Foreseeing from small pieces where a 2-RDM bound needs help: one C=S bond and two lone pairs of the anion [CH-]=S with its C–S bond stretched to 1.95 Å

The anion CHS⁻ (SMILES [CH-]=S), with its C–S bond stretched from 1.67 to 1.95 Å. It lies in the xy plane. We keep 8 electrons in 7 localized RHF/6-31G orbitals, and freeze the other 16. Filled in the mean field: 1 = σ(C–S), 2 = sp(C), 3 = πz(C–S), 4 = p(S). Empty: 5 = πz*(C–S), 6 = σ*(C–S), 7 = outer π(C–S). Outer orbitals lie beyond the valence shells.

H = Σ h_pq E_pq + ½ Σ (pq|rs)(E_pq E_rs − δ_qr E_ps), where E_pq = a_p†a_q + b_p†b_q, and a and b annihilate up and down electrons. Our bounds are for this finite model, defined by these rounded integrals, with h_pq = h_qp, (pq|rs) = (qp|rs) = (rs|pq) and all others zero. Repulsion integrals under 8 were replaced by their mean field. All energies are in millihartree.
h11 = −3074, h22 = −2603, h33 = −2451, h44 = −2419, h55 = −2502, h66 = −2502, h77 = −1607, h12 = −189, h14 = −16, h16 = −46, h24 = −38, h26 = −149, h27 = 191, h35 = −51, h47 = 312, h67 = 9
(11|11) = 538, (11|22) = 387, (11|33) = 369, (11|44) = 359, (11|55) = 424, (11|66) = 488, (11|77) = 329, (22|22) = 650, (22|33) = 254, (22|44) = 219, (22|55) = 509, (22|66) = 407, (22|77) = 321, (33|33) = 397, (33|44) = 375, (33|55) = 304, (33|66) = 357, (33|77) = 300, (44|44) = 450, (44|55) = 262, (44|66) = 351, (44|77) = 329, (55|55) = 535, (55|66) = 430, (55|77) = 308, (66|66) = 482, (66|77) = 330, (77|77) = 306
(12|12) = 23, (13|13) = 27, (14|14) = 20, (15|15) = 22, (16|16) = 134, (23|23) = 9, (25|25) = 74, (26|26) = 37, (27|27) = 40, (34|34) = 21, (35|35) = 64, (36|36) = 16, (46|46) = 17, (47|47) = 49, (56|56) = 25, (67|67) = 10
(11|12) = 31, (11|16) = 37, (11|26) = 41, (11|27) = −39, (11|35) = 22, (11|47) = −54, (22|12) = 9, (22|14) = 9, (22|16) = 133, (22|26) = −21, (22|27) = −92, (22|35) = 100, (33|12) = 9, (33|16) = −51, (33|26) = 25, (33|27) = −11, (33|35) = −50, (33|47) = −61, (44|16) = −79, (44|26) = 27, (44|35) = −60, (44|47) = −82, (55|12) = 20, (55|16) = 113, (55|27) = −70, (55|35) = 88, (55|47) = −22, (66|12) = 22, (66|16) = 45, (66|26) = 28, (66|27) = −50, (66|35) = 21, (66|47) = −56, (77|12) = 9, (77|26) = 12, (77|27) = −24, (77|47) = −41
(12|16) = 16, (12|26) = 26, (13|15) = 9, (13|25) = 15, (13|36) = −12, (13|56) = 18, (14|46) = −17, (15|23) = 8, (15|25) = 20, (15|36) = 9, (15|56) = 19, (16|27) = −33, (16|35) = 72, (16|47) = 33, (23|25) = 25, (25|56) = 17, (25|57) = −11, (27|35) = −20, (34|45) = −9, (35|47) = 23, (46|67) = −8

We want to raise a lower bound on the energy E of the lowest singlet. In a large molecule, trying every condition would be too slow. Can small pieces of it, as in the method of increments, tell us which to add? The variational 2-RDM (two-electron reduced density matrix) lower bound, or bootstrap, is a semidefinite program. Its unknowns are the one- and two-body moments (expectation values), and it minimizes ⟨H⟩ under conditions that the true state meets. The moments that it finds, the minimizer, need not be those of any state. They can be taken real, and averaged over spin rotations and the changes of orbitals' signs that leave H unchanged. We start with the sum rules ⟨N⟩ = 8, ⟨E_pq N⟩ = 8⟨E_pq⟩ and ⟨S²⟩ = 0, and with ⟨O†O⟩ ≥ 0 for every O that removes two electrons (the P condition), adds two (Q) or moves one (G). At each step we try several further conditions, and keep the cheapest that gains at least two thirds as much as the best.

For orbital 1, say, α1 = a1†a1, β1 = b1†b1, α1′ = 1 − α1, n1 = E11, and m1 = 2 − n1. A configuration lists the number of electrons in each orbital. The upper bound comes from a trial state, here the lowest singlet eigenvector, at −11472.045. Its main configurations, with their weights rounded down, are 2222000 89.2%, 2212100 3.1%, 1212110 2.3%, 2022200 1.3%, 2202200 1.3%, 0222020 0.87%. Numbers are computed in floating point unless they are called proved. Proved bounds are rounded outwards. Unproved energies and gains can be off by 1 in their last digit, as we round them so that they add up. Working uses the printed numbers, an expectation value given without working uses the unrounded moments, and a 0 may be a small number rounded.

We group each empty orbital with the filled one with which it has the largest exchange integral (pq|pq), which gives {1,6}, {2,5}, {3} and {4,7}. A piece is a few of these groups, with the other orbitals frozen at their mean-field occupations. P, Q and G are exact for two electrons or two holes, so the error starts with pairs of groups. We compare them with the lowest singlet of each such piece that has two to four empty orbitals.
piece | filled orbitals | largest integral that excites both | gap
{1,2,5,6} | σ(C–S) and sp(C) | (15|25) = 20 | 1.745
{1,4,6,7} | σ(C–S) and p(S) | (16|47) = 33 | 0.171
{2,4,5,7} | sp(C) and p(S) | none | 0.692
If these errors simply added, the whole bound's would be 2.608.

Step 1. P, Q and G give −11479.793, which leaves a gap of 7.748. We show a few of the moments, rounded, in units of 10⁻⁴. We mostly pick ones that differ a lot from the trial state's, or that a test below depends on.
moment | meaning | trial state | minimizer
m3 | holes in πz(C–S) | 912 | 1098
n5 | electrons in πz*(C–S) | 1207 | 1472
m2n7 | holes in sp(C) times electrons in outer π(C–S) | 52 | 206
m3n5 | holes in πz(C–S) times electrons in πz*(C–S) | 1206 | 1578
m4n7 | holes in p(S) times electrons in outer π(C–S) | 63 | 203
E53 | an electron from πz(C–S) to πz*(C–S) | 2103 | 2197
E61² | a pair from σ(C–S) to σ*(C–S) | −1835 | −2123
Against the trial state, the minimizer changes the terms of H that move no electrons by +14.78. Among the others, it saves most on moving a pair from σ(C–S) to σ*(C–S) (−3.86), then an electron from πz(C–S) to πz*(C–S) (−2.82), then a pair from πz(C–S) to πz*(C–S) (−2.64).
With K = n5 + n6 + n7 electrons excited, ⟨K(K − 1)⟩/⟨K⟩ would be 1 for double excitations alone. It is 0.89 in the trial state and 1.24 in the minimizer, whose excitations come in larger bunches.

To find the numbered tests, we scan thousands of simple inequalities at the minimizer, and pick a few that it breaks, favouring short ones with a large estimated gain.

Erdahl's T1 condition is ⟨O†O + OO†⟩ ≥ 0 for any sum O of products of three annihilators. The three-body terms cancel.
(1) This tests the amplitude for moving an electron from sp(C) to p(S) with the T1 operators u = a2b4a7, v = a4b4a7 and w = a2b2a7, writing (u,v) for ⟨u†v + vu†⟩.
(u,u) = ⟨α2β4α7 + α2′β4′α7′⟩ = ⟨α7 + α2′β4′ − α2′α7 − β4′α7⟩ = 68 + 33 − 57 − 46 = −2, which is already impossible
(v,v) = ⟨α4β4α7 + α4′β4′α7′⟩ = ⟨α7 + α4′β4′ − α4′α7 − β4′α7⟩ = 68 + 40 − 55 − 46 = 7
(w,w) = ⟨α2β2α7 + α2′β2′α7′⟩ = ⟨α7 + α2′β2′ − α2′α7 − β2′α7⟩ = 68 + 187 − 57 − 46 = 152
(u,v) = ⟨−a4†a2β4′ + a4†a2α7⟩ = −(−4) + 9 = 13
(u,w) = ⟨−b4†b2α2′ + b4†b2α7⟩ = −19 + (−2) = −21
(v,w) = ⟨a4†b4†b2a2⟩ = 30
For O = 4u − 3v + w, (O,O) = 16(−2) + 9(7) + 152 − 24(13) + 8(−21) − 6(30) = −477, which is impossible. The trial state gives 118.

(2) X = α2′ + α4′ − α7 takes integer values, so X(X − 1) ≥ 0.
⟨½X(X − 1)⟩ = ⟨α7 + α2′α4′ − α2′α7 − α4′α7⟩ = 68 + 29 − 57 − 55 = −15, which is impossible. The trial state gives 0.3.

T2 is like T1, but for products of a creator followed by two annihilators. Braces limit O to some orbitals. Doublet or quartet limits O to that spin. We can ask that a few orbitals have a positive reduced density matrix, with only the electron numbers and spins that the other orbitals can complete. Its higher moments are new unknowns, shared with any other condition on those orbitals.
A condition's cost is its number of Lagrange multipliers: one for an equation or inequality, and r(r + 1)/2 for each spin block with r rows, which makes 3724 for P, Q and G. Its gain is the rise in the bound when we add it and solve again. Its gain in its piece is defined in the same way, for the piece made of its own orbitals, with the conditions kept so far that lie there.
condition | cost | gain in its piece | gain
T1 on {1,2,5,6} | 220 | 1.673 | 0.081
T1 on {1,4,6,7} | 220 | 0.124 | 0.020
quartet T2 on {1,2,5,6} | 300 | 1.673 | 0.541
quartet T2 on {2,4,5,7} | 300 | 0.669 | 0.483
density matrix of {1,4,6,7} | 902 | 0.171 | 0.779
density matrix of {2,4,5,7} | 902 | 0.692 | 1.585
We keep the density matrix of {2,4,5,7}, and the gap falls to 6.163.

Step 2.
moment | meaning | trial state | minimizer
n5 | electrons in πz*(C–S) | 1207 | 1456
m1n6 | holes in σ(C–S) times electrons in σ*(C–S) | 670 | 832
m2m3 | holes in sp(C) times holes in πz(C–S) | 58 | 297
m2n6 | holes in sp(C) times electrons in σ*(C–S) | 131 | 371
E61² | a pair from σ(C–S) to σ*(C–S) | −1835 | −2095
⟨K(K − 1)⟩/⟨K⟩ is 1.21, against 0.89 in the trial state.

The negative eigenvalues of the whole T1 matrix, over spin orbitals, add up to −1438 in those units, with most weight on products of the orbitals 256 (13%), 347 (9%), 126 (7%) and 255 (6%). Those of T2 add up to −7213, led by 3†25 (5%), 1†25 (3%), 2†25 (3%) and 5†16 (3%).

(3) X = α1′ + α2′ − α6 takes integer values, so X(X − 1) ≥ 0.
⟨½X(X − 1)⟩ = ⟨α6 + α1′α2′ − α1′α6 − α2′α6⟩ = 340 + 31 − 275 − 105 = −9, which is impossible. The trial state gives 11.1.

T2′ extends T2 by letting each of its two squares add its own single annihilators, on any of the same orbitals, to O.
condition | cost | gain in its piece | gain
T1 on {2,4,5,7} | 220 | 0.000 | 0.000
quartet T2 on {1,2,5,6} | 300 | 1.673 | 0.494
quartet T2 on {1,4,6,7} | 300 | 0.124 | 0.041
density matrix of {1,2,5,6} | 902 | 1.745 | 1.902
density matrix of {1,4,6,7} | 902 | 0.171 | 0.302
T1 on {1,2,4,5,6,7} | 2695 | 2.387 | 0.793
T2′ on {1,4,6,7} | 2928 | 0.171 | 0.111
We keep the density matrix of {1,2,5,6}, and the gap falls to 4.261.

Step 3. The unit is now 10⁻⁵.
moment | meaning | trial state | minimizer
m3 | holes in πz(C–S) | 9118 | 10419
n5 | electrons in πz*(C–S) | 12066 | 13622
m3n7 | holes in πz(C–S) times electrons in outer π(C–S) | 367 | 1200
m4n7 | holes in p(S) times electrons in outer π(C–S) | 633 | 980
E53 | an electron from πz(C–S) to πz*(C–S) | 21030 | 21993
⟨K(K − 1)⟩/⟨K⟩ is 1.09, against 0.89 in the trial state.

(4) This tests the amplitude for moving two electrons from sp(C) and πz*(C–S) to πz(C–S) and outer π(C–S) with the T1 operators u = a3a4a7 and v = a2a4a5.
(u,u) = ⟨α3α4α7 + α3′α4′α7′⟩ = ⟨α7 + α3′α4′ − α3′α7 − α4′α7⟩ = 572 + 54 − 306 − 311 = 9
(v,v) = ⟨α2α4α5 + α2′α4′α5′⟩ = ⟨α5 + α2′α4′ − α2′α5 − α4′α5⟩ = 6811 + 90 − 1873 − 196 = 4832
(u,v) = ⟨a3†a7†a5a2⟩ = 525
For O = 10u − v, (O,O) = 100(9) + 4832 − 20(525) = −4768, which is impossible. The trial state gives 12652.

From here on, if no candidate gains much, we also try T2′ on one or two pieces of three groups, which we pick by an estimate on the whole molecule.
condition | cost | gain in its piece | gain
T1 on {1,2,5,6} | 220 | 0.000 | 0.000
density matrix of {1,4,6,7} | 902 | 0.171 | 0.190
quartet T2 on {2,3,4,5,7} | 1275 | 0.157 | 0.202
T1 on {1,2,4,5,6,7} | 2695 | 0.252 | 0.132
T2′ on {1,2,3,5,6} | 10455 | 1.606 | 1.254
T2′ on {1,2,4,5,6,7} | 30201 | 0.836 | 0.922
We keep T2′ on {1,2,3,5,6}, and the gap falls to 3.007.

Step 4. The unit is now 10⁻⁴.
moment | meaning | trial state | minimizer
m4 | holes in p(S) | 55 | 100
n5 | electrons in πz*(C–S) | 1207 | 1312
n6 | electrons in σ*(C–S) | 560 | 623
E61² | a pair from σ(C–S) to σ*(C–S) | −1835 | −1941
E61E53 | electrons from σ(C–S) to σ*(C–S) and from πz(C–S) to πz*(C–S) | −2765 | −2887
Against the trial state, the minimizer changes the terms of H that move no electrons by +7.68. Among the others, it saves most on moving two electrons from σ(C–S) and πz(C–S) to πz*(C–S) and σ*(C–S) (−1.79), then a pair from σ(C–S) to σ*(C–S) (−1.42), then an electron from σ(C–S) to σ*(C–S) (−1.41).

The negative eigenvalues of T1 add up to −384, led by 256 (10%), 257 (8%), 347 (6%) and 147 (5%). Those of T2 add up to −2066, led by 6†17 (3%), 2†26 (2%), 2†12 (2%) and 4†25 (2%).

condition | cost | gain in its piece | gain
quartet T2 on {1,2,5,6} | 300 | 0.000 | 0.000
T1 on {2,3,4,5,7} | 875 | 0.134 | 0.046
density matrix of {1,4,6,7} | 902 | 0.171 | 0.164
quartet T2 on {1,2,4,5,6,7} | 4095 | 0.332 | 0.351
T2′ on {1,3,4,6,7} | 10455 | 0.175 | 0.047
T2′ on {1,2,4,5,6,7} | 30201 | 0.836 | 0.658
We keep T2′ on {1,2,4,5,6,7}, and the gap falls to 2.349.

In one more step we solve with 9 conditions, but the one that we would keep narrows the gap by only 2%. We stop without it.

At two of the four steps, a condition with the largest gain in its piece also gained most in the whole. These four additions cost 42460. Leaving out each addition in turn would lose 0.205, 0.062, 0.990 and 0.658. For comparison, P, Q and G would leave 3.553 with all of T1 at a cost of 6958, or 0.548 with all of T2′ at a cost of 74781.

For the conditions that we kept, the Lagrange multipliers write H as a constant plus terms with nonnegative expectation values (a sum-of-squares certificate, too long to print). Rounding them and the trial state, checking in exact arithmetic and rounding the result outwards proves −11474.395 ≤ E ≤ −11472.044.
Evaluating the certificate in the trial state shows where the remaining gap is, rounded so as to add up: 0.075 in P, 0.263 in Q, 1.046 in G, 0.075 in the density matrix of {2,4,5,7}, 0.116 in the density matrix of {1,2,5,6}, 0.494 in T2′ on {1,2,3,5,6} and 0.280 in T2′ on {1,2,4,5,6,7}.